Driven Jaynes–Cummings model: bounds on ⟨σz⟩

A doublet (σz = ±1, σ₊ = σ₋† = |↑⟩⟨↓|) couples to an untruncated oscillator a. In units of a's quantum,
H = a†a + 0.25σz + 1.5(aσ₊ + a†σ₋) + (σ₊ + σ₋).
Enclose ⟨σz⟩ in the lowest of the states that H connects to |0,↓⟩ (no quanta).

Bounds are rounded outwards (lower ones down, upper ones up), and pivots are rounded down. Widths come from the printed numbers.

aσ₊ annihilates |0,↓⟩, and σ₊ and a†σ₋ alternately generate |0,↓⟩, |0,↑⟩, |1,↓⟩, |1,↑⟩, |2,↓⟩, …. In this chain d(n) = ⟨n|H|n⟩ and β(n) = ⟨n−1|H|n⟩², counting sites from 0.
|j,↓⟩: d(2j) = j − 0.25, β(2j) = 2.25j.
|j,↑⟩: d(2j+1) = j + 0.25, β(2j+1) = 1.
Thus d = −0.25, 0.25, 0.75, 1.25, 1.75, 2.25, 2.75, 3.25, … and β = 0, 1, 2.25, 1, 4.5, 1, 6.75, 1, ….

The lowest state is a trial state for H + εσz, whose lowest level therefore obeys E(ε) ≤ E(0) + ε⟨σz⟩. So E(0) is needed from above, and E(±ε) from below. The state ψ = (137, −200, 169, −115, 81, −35, 22, −7, 4) has Σψ² = 108890 and Σdψ² = −4692.25 + 10000 + 21420.75 + 16531.25 + 11481.75 + 2756.25 + 1331 + 159.25 + 60 = 59048, and the links subtract 2(27400√1 + 33800√2.25 + 19435√1 + 9315√4.5 + 2835√1 + 770√6.75 + 154√1 + 28√9) ≥ 244737, so ⟨H⟩ ≤ (59048 − 244737)/108890 ≤ −1.7052. Its own value of σz, (−18769 + 40000 − 28561 + 13225 − 6561 + 1225 − 484 + 49 − 16)/108890 ≈ 9.92e-4, is no bound.

For ε = 0.05, d(2j) = j − 0.3 and d(2j+1) = j + 0.3. For any weight q > 0, a link can lower the energy by at most qψ(n)² + (β/q)ψ(n−1)², by a completed square. So H ≥ diag R, with R(n) = d(n) − q(n) − β(n+1)/q(n+1) and q(0) = 0. The weights q(2j) = 0.9j and q(2j+1) = 1.25 give
R(2j) = j − 0.3 − 0.9j − 0.8 = 0.1j − 1.1,
R(2j+1) = j + 0.3 − 1.25 − 2.5 = j − 3.45.
Beyond site 8, R(n) ≥ R(10) = −0.6 ≥ x = −1.7062, so there the pivots of H − x, eliminated inwards by p(n) = d(n) − x − β(n+1)/p(n+1), are at least q(n). From q(9) = 1.25, rounding down:
p(8): 5.4062 − 1/1.25 → 4.6062
p(7): 5.0062 − 9/4.6062 → 3.0523
p(6): 4.4062 − 1/3.0523 → 4.0785
p(5): 4.0062 − 6.75/4.0785 → 2.3511
p(4): 3.4062 − 1/2.3511 → 2.9808
p(3): 3.0062 − 4.5/2.9808 → 1.4965
p(2): 2.4062 − 1/1.4965 → 1.7379
p(1): 2.0062 − 2.25/1.7379 → 0.7115
p(0): 1.4062 − 1/0.7115 → 0.0007
All are positive, so E(0.05) ≥ −1.7062.

For ε = −0.05, d(2j) = j − 0.2 and d(2j+1) = j + 0.2. The same q gives R(2j) = 0.1j − 1 and R(2j+1) = j − 3.55. Beyond site 8, R(n) ≥ R(10) = −0.5 ≥ x = −1.7062, and from q(9) = 1.25:
p(8): 5.5062 − 1/1.25 → 4.7062
p(7): 4.9062 − 9/4.7062 → 2.9938
p(6): 4.5062 − 1/2.9938 → 4.1721
p(5): 3.9062 − 6.75/4.1721 → 2.2883
p(4): 3.5062 − 1/2.2883 → 3.0691
p(3): 2.9062 − 4.5/3.0691 → 1.4399
p(2): 2.5062 − 1/1.4399 → 1.8117
p(1): 1.9062 − 2.25/1.8117 → 0.6642
p(0): 1.5062 − 1/0.6642 → 0.0006
So E(−0.05) ≥ −1.7062.

Hence ⟨σz⟩ ≥ (−1.7062 + 1.7052)/0.05 = −0.02 and ⟨σz⟩ ≤ (−1.7052 + 1.7062)/0.05 = 0.02. With more digits in the energies:
last site kept | ε | lower | upper | width/range of σz
4 | ±0.1 | −0.54 | 0.50 | 0.52
4 | ±0.01 | −4.94 | 4.91 | 4.9
4 | ±0.001 | −49.2 | 49.2 | 49
8 | ±0.1 | −0.026 | 0.026 | 0.026
8 | ±0.01 | −0.015 | 0.016 | 0.016
8 | ±0.001 | −0.13 | 0.13 | 0.13
14 | ±0.1 | −0.025 | 0.025 | 0.025
14 | ±0.01 | −0.0022 | 0.0028 | 0.0025
14 | ±0.001 | 0.00002 | 0.00052 | 2.5e-4

The curvature −E″(0) ≈ 0.49 adds about 0.49|ε| to the width at small ε, while errors in the energies are divided by |ε|. From the row with last site 14 and ε = ±0.001, 0.00002 ≤ ⟨σz⟩ ≤ 0.00052.